Bottom of the lowest band, from local energies, in a hexagonal lattice with space group P6/mmm

A particle in the infinite continuum has H = −∇² + V, where

V = 0.2 C₁ − 0.6 C₂
C₁ = cos x + cos y + cos(x − y)
C₂ = [cos x + cos y + cos(x − y)] cos z

The coordinates are the phases bᵢ·r of the cell's reciprocal basis, so ∇² = ∂x² + ∂x∂y + ∂y² + 0.25∂z², with energies in units of ħ²b₁²/2m. Reciprocal vectors G = (h, j, l) have integer entries, and |G|² = h² + hj + j² + 0.25l². Bound the least energy E₀, which is measured from V's mean.

Bounds are rounded outwards (lower ones down, upper ones up). Percentages come from the printed numbers.

Term by term V ≥ −(0.2×3 + 0.6×3) = −2.4, and subdividing the cell proves V ≥ v = −1.21. To improve on E₀ ≥ −1.21, write H = (∇ + ∇S)†·(∇ + ∇S) + ε, with S real and periodic. Here ε = V + ∇²S − |∇S|² is the local energy of exp(−S). The first term is nonnegative and annihilates exp(−S), so min ε ≤ E₀ ≤ max ε (Barta).

Build S from C₁ and C₂. Each symmetrized wave C below has −∇²C = tC, so its coefficient in ∇Cᵢ·∇Cⱼ is that in CᵢCⱼ times (tᵢ + tⱼ − t)/2.

wave | t | size at most
C₁ | 1 | 3
C₂ | 1.25 | 3
C₃ = cos z | 0.25 | 1
C₄ = cos 2z | 1 | 1
C₅ = [cos x + cos y + cos(x − y)] cos 2z | 2 | 3
C₆ = cos(2x − y) + cos(x − 2y) + cos(x + y) | 3 | 3
C₇ = [cos(2x − y) + cos(x − 2y) + cos(x + y)] cos z | 3.25 | 3
C₈ = cos 2x + cos 2y + cos(2x − 2y) | 4 | 3
C₉ = [cos(2x − y) + cos(x − 2y) + cos(x + y)] cos 2z | 4 | 3
C₁₀ = [cos 2x + cos 2y + cos(2x − 2y)] cos z | 4.25 | 3
C₁₁ = [cos 2x + cos 2y + cos(2x − 2y)] cos 2z | 5 | 3

C₁² = 3/2 + C₁ + C₆ + (1/2) C₈, so |∇C₁|² = 3/2 + (1/2) C₁ − (1/2) C₆ − (1/2) C₈
C₁C₂ = (3/2) C₃ + C₂ + C₇ + (1/2) C₁₀, so ∇C₁·∇C₂ = (3/2) C₃ + (1/2) C₂ − (1/2) C₇ − (1/2) C₁₀
C₂² = 3/4 + (1/2) C₁ + (3/4) C₄ + (1/2) C₅ + (1/2) C₆ + (1/4) C₈ + (1/2) C₉ + (1/4) C₁₁, so |∇C₂|² = 15/16 + (3/8) C₁ + (9/16) C₄ + (1/8) C₅ − (1/8) C₆ − (3/16) C₈ − (3/8) C₉ − (5/16) C₁₁

For S = s₁C₁ + s₂C₂, ε has mean −1.5 s₁² − 0.9375 s₂², and its terms include C₁ times 0.2 − s₁ − 0.5 s₁² − 0.375 s₂² and C₂ times −0.6 − 1.25 s₂ − s₁s₂.

The coefficients 0.2 and −0.48 would make ∇²S cancel V. Tuned for a term-by-term estimate, S = 0.026 C₁ − 0.47 C₂ gives
ε = −0.20810775 + 0.0908245 C₁ − 0.00028 C₂ + 0.03666 C₃ − 0.12425625 C₄ − 0.0276125 C₅ + 0.0279505 C₆ − 0.01222 C₇ + 0.04175675 C₈ + 0.0828375 C₉ − 0.01222 C₁₀ + 0.06903125 C₁₁.
The waves add up to at most 1.2552 in size, so E₀ ≥ −1.464, which is no better than v.

Tuned for the true minimum, S = −0.009 C₁ − 0.4 C₂ gives
ε = −0.1501215 + 0.1489595 C₁ − 0.1036 C₂ − 0.0108 C₃ − 0.09 C₄ − 0.02 C₅ + 0.0200405 C₆ + 0.0036 C₇ + 0.0300405 C₈ + 0.06 C₉ + 0.0036 C₁₀ + 0.05 C₁₁.
At (π, π/2, π), ε ≈ −0.462, and subdivision proves −0.467 ≤ ε ≤ 0.93 everywhere.

Since min ε is concave in S, it can be maximized numerically, and then proved by subdivision. The listed waves join S in order of their terms' sizes in the last ε above. The shortfall is measured from the upper end of −0.25041 ≤ E₀ ≤ −0.25040, which Ritz's method and a Schur complement give in 903 fully symmetric functions (the ground state is positive, so it has that symmetry).

waves in S | rounded coefficients of C₁, C₂ | E₀ ≥ | relative shortfall | time
C₁ and C₂ | −0.010, −0.41 | −0.461 | 84% | 0.2 s
+ C₉, C₁₁ | 0.020, −0.45 | −0.392 | 57% | 0.6 s
+ C₄, C₆, C₈ | 0.086, −0.40 | −0.336 | 34% | 0.5 s
+ C₃, C₅, C₇, C₁₀ | 0.14, −0.39 | −0.279 | 11% | 0.5 s
+ 11 more from the previous row's ε | 0.16, −0.39 | −0.2574 | 2.8% | 0.9 s

Add one wave to C₁ and C₂ and optimize again, for six of the nine others. C₄ with a rounded coefficient of −0.093 gives E₀ ≥ −0.411 (removing 24% of the shortfall), C₈ with 0.012 gives −0.417 (21%) and C₁₁ with 0.0094 gives −0.426 (17%). C₅, C₆ and C₉ each remove little or nothing.

Second-order perturbation theory gives −0.2²×(3/2)/1 − 0.6²×(3/4)/1.25 ≈ −0.2760, which is provably too low, by about 10% of |E₀|.